The 3dδ level of OB¹²⁺ at R = 2 bohr

An electron in ℝ³ has H = −½Δ − 8/r_A − 5/r_B in atomic units, with A and B fixed 2 apart. In ξ = (r_A+r_B)/2 and η = (r_B−r_A)/2, 3dδ has axial angular momentum m = 2, no node in ξ and no node in η. We enclose the 3dδ eigenvalue E.

Bounds are rounded outwards (lower ones down, upper ones up). Gaps and percentages come from the printed numbers, unless stated otherwise.

At R = 0 the level is the 3d state of charge 13, at −169/18. At large R, 3dδ becomes A's n = 3 parabolic state with n₁ = 0, n₂ = 0, at −32/9.

With E = −(1/2)p², 2r_Ar_B(H−E) splits into
X = −∂(ξ²−1)∂ + 4/(ξ²−1) + p²(ξ²−1) − 26ξ on ξ > 1 and Y = −∂(1−η²)∂ + 4/(1−η²) + p²(1−η²) − 6η on |η| < 1.
Let α be X's lowest eigenvalue, and β Y's lowest. Both grow with p, and they cancel at the p of 3dδ. So any p and λ with α ≥ λ ≥ −β prove E ≥ −(1/2)p², and the reverse inequalities prove the reverse.

For a lower bound take p = 3.45 and λ = −14.2, and put ν = 26/2p = 260/69 and x = 6.9(ξ−1). Expand in Laguerre functions, f = x e^(−x/2) Σ cₖLₖ⁽²⁾(x), whose squared norms go as the binomials C(k+2,2). X is the diagonal 13.8(k+3/2) − ν(ν−1) − 26, plus D†D with D = x d/dx + x/2 − 191/69, minus 13.8/(x+13.8). D†D is a sum of squares that link neighbouring k. The last term is −1 plus more squares, since f²x/(x+13.8) is the minimum of (f−d)² + xd²/13.8 over a second series d with coefficients dₖ. Dropping the squares that reach k ≥ 2 can only lower X + 14.2. It leaves a diagonal tail ≥ 25.0 and this form, exact in the proof and rounded here:
−2.531c₀² + 33.81c₁² + (1.768c₀ + 3c₁)² + (c₀ − d₀)² + 3(c₁ − d₁)² + 0.2174(d₀ − d₁)².
Gaussian elimination, here and below on the exact form, gives the pivots 1.22 (d₀), 0.774 (c₀), 3.14 (d₁), 8.46 (c₁). Each negative one counts an eigenvalue under λ, and with no negative pivot, α ≥ −14.2.

On series Σ (2l+1)uₗPₗ⁽²⁾(η) of associated Legendre functions, Y − 14.2 has the form Σ C(l+2,4)[(2l+1)(l²+l−20.2)uₗ² + 6(l+3)(uₗ−uₗ₊₁)² + 11.9025(l+3)(l+4)(uₗ−uₗ₊₂)²/(2l+3)]. Dropping the squares that reach l ≥ 8 leaves a tail ≥ 51.8 and this symmetric 6×6 band matrix:
l | diagonal | to l+1 | to l+2 | pivot
2 | 10.01 | −30 | −51.01 | 10.0
3 | 200.7 | −180 | −277.7 | 111
4 | 1743 | −630 | −908.9 | 483
5 | 8668 | −1680 | −2307 | 3535
6 | 26207 | −3780 | – | 18935
7 | 73749 | – | – | 69891
With no negative pivot, β ≥ 14.2 and E ≥ −(1/2)(3.45)² ≥ −5.96.

For an upper bound keep every square, but set the coefficients with k ≥ 2 or l ≥ 8 to zero, which can only raise α and β. At p = 3.42, λ = −14.2 and ν = 650/171, X + 14.2 gives
−2.928c₀² + 32.26c₁² + (1.801c₀ + 3c₁)² + 3(0.8012c₁)² + (c₀ − d₀)² + 3(c₁ − d₁)² + 0.2193(d₀ − d₁)² + 0.8772d₁²,
which is about −0.81 at (d₀, c₀, d₁, c₁) = (5, 6, 0, −1), so α < −14.2. Y − 14.2 gives Σ C(l+2,4)[(2l+1)(l²+l−20.2)uₗ² + 6(l+3)(uₗ−uₗ₊₁)² + 11.6964(l+3)(l+4)(uₗ−uₗ₊₂)²/(2l+3)], which is about −2373 at (u₂, u₃, u₄, u₅, u₆, u₇) = (100, 22, 6, 1, 0, 0). So β < 14.2 and E < −5.84.

Keeping N Laguerre and L Legendre terms, and tuning p, gives these bounds on E. The spreads are the distances between the two bounds on α, and on β, at the true p.
N | L | α spread | β spread | lower | upper | gap/(−E) | time
0 | 0 | – | – | −13.3 | none | – | 5 ms
2 | 2 | 0.03 | 11 | −10.5 | −5.7 | 81% | 7 ms
2 | 4 | 0.03 | 0.9 | −6.14 | −5.88 | 4.4% | 6 ms
2 | 6 | 0.03 | 0.005 | −5.9010 | −5.8935 | 0.13% | 7 ms
3 | 8 | 9×10⁻⁶ | 1×10⁻⁵ | −5.8949139 | −5.8949092 | 8.0×10⁻⁵% | 6 ms
4 | 10 | 6×10⁻⁸ | 1×10⁻⁸ | −5.894909779 | −5.894909761 | 3.1×10⁻⁷% | 7 ms
The first row, with no squares, solves 6p + 13/p − 169/p² = 27. With long cuts but one whole group of squares omitted, the bound is −9.83 without p²(1−η²) (67% too low), −6.93 without 6(1−η) (18% too low), −6.41 without D†D (8.7% too low) and −5.942 without the differences of the dₖ (0.80% too low).

Uncertified, the eigenfunctions of X and Y for 3dδ have ⟨ξ⟩ = 1.550, ⟨ξ²⟩ = 2.497, ⟨η⟩ = 0.433 and ⟨η²⟩ = 0.295. So ⟨1/r_A⟩ = (1.550 + 0.433)/(2.497 − 0.295) = 0.901, ⟨1/r_B⟩ = (1.550 − 0.433)/(2.497 − 0.295) = 0.507. Their unrounded values give ⟨−½Δ⟩ = 3.84 and, by the virial theorem, dE/dR = 1.0.

Changing the number of η nodes from 0, cuts that reach a gap of 0.01% before rounding give:
level | ξ, η nodes | p | N | L | E
3dδ | 0, 0 | 3.4 | 3 | 7 | [−5.8950, −5.8949]
4fδ | 0, 1 | 3.1 | 3 | 7 | [−4.6558, −4.6556]
5gδ | 0, 2 | 2.6 | 4 | 7 | [−3.4703, −3.4700]
6hδ | 0, 3 | 2.2 | 4 | 8 | [−2.4521, −2.4518]
7iδ | 0, 4 | 1.9 | 5 | 9 | [−1.7777, −1.7775]